Inner projections for two particles in a two-dimensional trap, with inverse-quartic repulsion

Two particles in ℝ² have H = ½(p₁² + p₂² + r₁² + r₂²) + V in oscillator units, with V = 20/r⁴ at distance r. E is the lowest level with relative angular momentum 2 (as for bosons) and an unexcited centre of mass.

Bounds are rounded outwards (lower ones down, upper ones up). Gaps come from the printed numbers.

Write the state as f(r) times the free r² exp(−r²/4). On f, H = 4 + K + V, and means ⟨…⟩ have the weight r⁵ exp(−r²/2). Here Krᵏ = k rᵏ − k(k + 4) rᵏ⁻², so Kr = −5/r + r and Kr² = −12 + 2r². Its levels are 0, 2, 4, … ⟨Krᵏ⟩ = 0 and ⟨r⟩ = μ = (15/8)√(π/2) ≈ 2.349964 give ⟨r⁻¹⟩ = (1/5)μ, ⟨r²⟩ = 6, ⟨r³⟩ = 7μ, ⟨r⁴⟩ = 48, ⟨r⁵⟩ = 63μ, ⟨r⁶⟩ = 480, ⟨r⁷⟩ = 693μ and ⟨r⁸⟩ = 5760.

Schwarz's inequality gives V ≥ |g⟩⟨g|/⟨g²/V⟩ for any g. Choosing g = (K − ε)f makes this weaker repulsion solvable: it lifts as many of K's levels above ε as the quadratic form G = ⟨fg⟩ + ⟨g²/V⟩ has negative directions. Try f = 1, with Kf = 0 and 1/V = r⁴/20:
⟨r⁴f²⟩ = ⟨r⁴⟩ = 48.
So G = (12/5)ε² − ε, negative from 0 to 0.417. Hence E − 4 ≥ 0.416.

At ε = 0.863, one level must be lifted:
f = 1 − 1.2r + 0.04r²
g = 6/r − 1.343 − 0.1644r + 0.04548r²
⟨fg⟩ ≈ ⟨6/r − 8.543 + 1.6872r + 0.18904r² − 0.061152r³ + 0.0018192r⁴⟩ ≈ −1.54256
⟨g²/V⟩ ≈ ⟨1.8r² − 0.8058r³ − 0.0084576r⁴ + 0.049367r⁵ − 0.0047566r⁶ − 0.00074769r⁷ + 0.00010342r⁸⟩ ≈ 1.54240.
G ≈ −0.00016 < 0, so E − 4 ≥ 0.863. Bazley's projection on 1, 2, 4, 8 and 16 of K's eigenfunctions gives 0.416, 0.696, 0.845, 0.86602 and 0.86637.

Building f from the first n of 1, r, r², …, with Rayleigh–Ritz in the same, encloses E − 4. Gaps are relative to V's shift of this level, about 0.867.
n | lower | upper | gap | time
2 | 0.852 | 0.886 | 3.9% | 8 ms
3 | 0.863 | 0.880 | 2.0% | 10 ms
4 | 0.8631 | 0.8705 | 0.85% | 10 ms
6 | 0.8658 | 0.8670 | 0.14% | 20 ms
8 | 0.86661 | 0.86681 | 0.023% | 30 ms
12 | 0.866652 | 0.866671 | 0.0022% | 50 ms
16 | 0.8666637 | 0.8666649 | 0.00014% | 0.097 s
24 | 0.866664336 | 0.866664359 | 2.7×10⁻⁶% | 0.23 s
So 4.866664336 ≤ E ≤ 4.866664359.